Beyond T2 with three-electron density matrices: tetrachloromethane (CCl₄) with C–Cl at 3.5 Å, (8e, 8o)

The model geometry is Td, with these bond lengths in Å: each C–Cl 1.77. From there C–Cl1, C–Cl2, C–Cl3 and C–Cl4 are set to 3.5 Å, the pieces moving rigidly. H is the Coulomb Hamiltonian of 8 electrons in the 8 natural orbitals of a ¹A₁ CASSCF/6-31G solution, with 33 inner orbitals (13 a₁, 4 a₂, 8 b₁, 8 b₂) kept full. This finite model is defined by its integrals in double precision, and its lower bounds say nothing about the continuum.

Orbitals (C2v labels; main atomic weights):
1 (a₁): C 2s
2 (a₁): σ(C–Cl); Cl 3p 86%, C 2p 14%
3 (b₂): σ(C–Cl3, C–Cl4); Cl3/Cl4 3p 86%, C 2p 14%
4 (b₁): σ(C–Cl1, C–Cl2); Cl1/Cl2 3p 86%, C 2p 14%
5 (a₁): nonbonding; Cl 3p 100%
6 (b₂): on C; C 2p 86%, Cl3/Cl4 3p 14%
7 (b₁): on C; C 2p 86%, Cl1/Cl2 3p 14%
8 (a₁): on C; C 2p 86%, Cl 3p 14%

The determinant Φ with occupations |22220000⟩ lies at −1874.8741 hartree. E is H's lowest singlet eigenvalue, in millihartree (mEh) from there, and −E will be called the correlation energy. How much of the gap that the two-electron conditions leave do the four three-electron conditions close, and which of them matter?

Energy bounds are rounded outwards (lower ones down, upper ones up). The gaps and percentages that follow come from the printed numbers, except the last sentence's shares, which are rounded to add up to 100%.

⟨H⟩ is linear in the one- and two-electron density matrices (the moments), so its minimum under conditions that every state obeys is a lower bound, here certified in interval arithmetic. The minimizing moments are called the optimum. With annihilators a, occupations n = a†a and their total N, ⟨B†B⟩ ≥ 0 for any linear combination B of monomials aa (D), a†a† (Q) or a†a (G). For aaa (T1) or a†aa (T2), the three-electron terms cancel in ⟨B†B + BB†⟩ ≥ 0. The moments are spin-invariant, and obey the sum rules ⟨X(N − 8)⟩ = ⟨XS_z⟩ = 0 for X = 1 or a†a.

Full CI (492 ¹A₁ functions) gives a state Ψ with the leading weights |21111110⟩ 0.079, |22220000⟩ 0.068, |21211010⟩ 0.043, |21121100⟩ 0.043, |20121101⟩ 0.039, |20211011⟩ 0.039. With such a weight, Φ may lie well above the Hartree–Fock determinant, which would make relative gaps look smaller. Another singlet lies only about 1.9 mEh higher, so an optimum may resemble a mixture of states more than Ψ. Ψ proves E ≤ −596.331 and is numerically exact, so a lower bound's gap to that is its own slack. With two-electron moments alone:
conditions | E ≥ | gap | gap over −E | seconds
DQG | −620.7 | 24.369 | 4.1% | 0.2
DQG+T1 | −611.91 | 15.579 | 2.6% | 0.4
DQG+T1+T2 | −599.28 | 2.949 | 0.49% | 2.3

T1 and T2 each ask only that a sum of two squares be positive. With three-electron moments as further unknowns, each square can be held positive alone: ⟨B†B⟩ ≥ 0 for B of type aaa (D3) and a†a†a† (Q3), which add up to T1, and a†aa (E3) and a†a†a (F3), which add up to T2. The sum rules, now also with X = a†a†aa, tie the 56 electron triples to the 28 pairs. The unknowns grow from 352 to 4,488, and the new conditions are matrices of these sizes, by spatial symmetry.
operators | a₁ | a₂ | b₁ | b₂
D3, Q3, spin 1/2 | 52 | 32 | 42 | 42
D3, Q3, spin 3/2 | 12 | 16 | 14 | 14
E3, F3, spin 1/2 | 160 | 96 | 128 | 128
E3, F3, spin 3/2 | 64 | 48 | 56 | 56

Each line below adds some of them to DQG+T1+T2. An eigenvalue is the least value of a condition's mean square over B with coefficients of norm 1, and the last column has those below −10⁻⁵ of the conditions left out, at the optimum found. That optimum is uncertified. Its three-electron moments do not enter ⟨H⟩ and need not be unique, so one violated inequality can sometimes be mended at no cost, even where the whole condition cannot.
added | E ≥ | gap over −E | share of the DQG+T1+T2 gap closed | seconds | eigenvalues
D3 and Q3 | −599.12 | 0.47% | 5.4% | 57 | E3 −0.056, F3 −0.069
E3 | −597.673 | 0.23% | 54% | 68 | D3 −0.0031, Q3 −0.0031, F3 −0.0058
F3 | −598.56 | 0.37% | 24% | 66 | D3 −0.022, Q3 −0.0010, E3 −0.041
E3 and F3 | −597.192 | 0.14% | 71% | 83 | D3 −0.00048, Q3 −0.00004
all four | −597.120 | 0.13% | 73% | 82 | –

With D3 and Q3, the optimum violates F3, for example on orbitals 1 [C 2s] and 3 [σ(C–Cl3, C–Cl4)]. For B = a†₁↑a†₃↑a₁↓, B†B = (1−n₁↑)n₁↓(1−n₃↑) = n₁↓ − n₁↑n₁↓ − n₁↓n₃↑ + n₁↑n₁↓n₃↑ has the mean 0.0001 in Ψ, but −0.0012 in that optimum. T2 lets this pass, because the optimum's ⟨BB†⟩ is about 0.0030, which makes up for it. Imposing this inequality alone gains next to nothing.

With F3, the optimum violates E3, for example on orbitals 3 [σ(C–Cl3, C–Cl4)] and 6, 7, 8 [on C]. Take B₁ = a†₇↓a₈↑a₇↑, B₂ = a†₆↓a₈↑a₆↑ and B₃ = a†₃↓a₈↑a₆↑.
rounded mean of | Ψ | optimum
B₁†B₁ = n₇↑(1−n₇↓)n₈↑ = n₇↑n₈↑ − n₇↑n₇↓n₈↑ | 0.0624 | 0.0544
B₂†B₂ = n₆↑(1−n₆↓)n₈↑ | 0.0624 | 0.0544
B₃†B₃ = (1−n₃↓)n₆↑n₈↑ | 0.0282 | 0.0327
B₁†B₂ = n₈↑a†₆↓a†₇↑a₇↓a₆↑ | 0.0050 | 0.0093
B₁†B₃ = n₈↑a†₃↓a†₇↑a₇↓a₆↑ | 0.0016 | 0.0059
B₂†B₃ = −n₆↑n₈↑a†₃↓a₆↓ | −0.0363 | −0.0426
For B = B₁ − 3B₂ − 4B₃, the last column gives ⟨B†B⟩ = 0.0544 + 9×0.0544 + 16×0.0327 − 6×0.0093 − 8×0.0059 − 24×0.0426 = −0.0582, against 0.1612 in Ψ. T2 lets this pass, because the optimum's ⟨BB†⟩ is about 3.9, which makes up for it. Imposing this 3×3 block alone gains next to nothing.

The optima can be compared with Ψ. In this selection, n with no arrow counts both spins, and S is an orbital's spin.
rounded mean of | Ψ | all four | DQG+T1+T2 | DQG
n₁ | 1.954 | 1.951 | 1.947 | 1.843
n₂, n₃, n₄ | 1.085 | 1.090 | 1.112 | 1.171
n₅ | 0.972 | 0.976 | 0.970 | 0.949
n₆, n₇, n₈ | 0.606 | 0.601 | 0.583 | 0.565
a†₆↑a†₆↓a₃↓a₃↑ | −0.104 | −0.106 | −0.115 | −0.159
a†₅↑a†₅↓a₂↓a₂↑ | −0.092 | −0.088 | −0.087 | −0.108
a†₈↑a†₈↓a₂↓a₂↑ | −0.066 | −0.068 | −0.071 | −0.073
S₅·S₆ | −0.130 | −0.130 | −0.131 | −0.173
S₃·S₆ | −0.111 | −0.116 | −0.126 | −0.137

So −597.120 ≤ E ≤ −596.331. The three-electron conditions divide the gap by about 2.949/0.789 = 3.7, for 36 times the run time. What is left is the sum of the certificate's squares in Ψ. In the one found, before rounding, E3 holds 66%, F3 holds 21%, D3 holds 12% and the others 1%.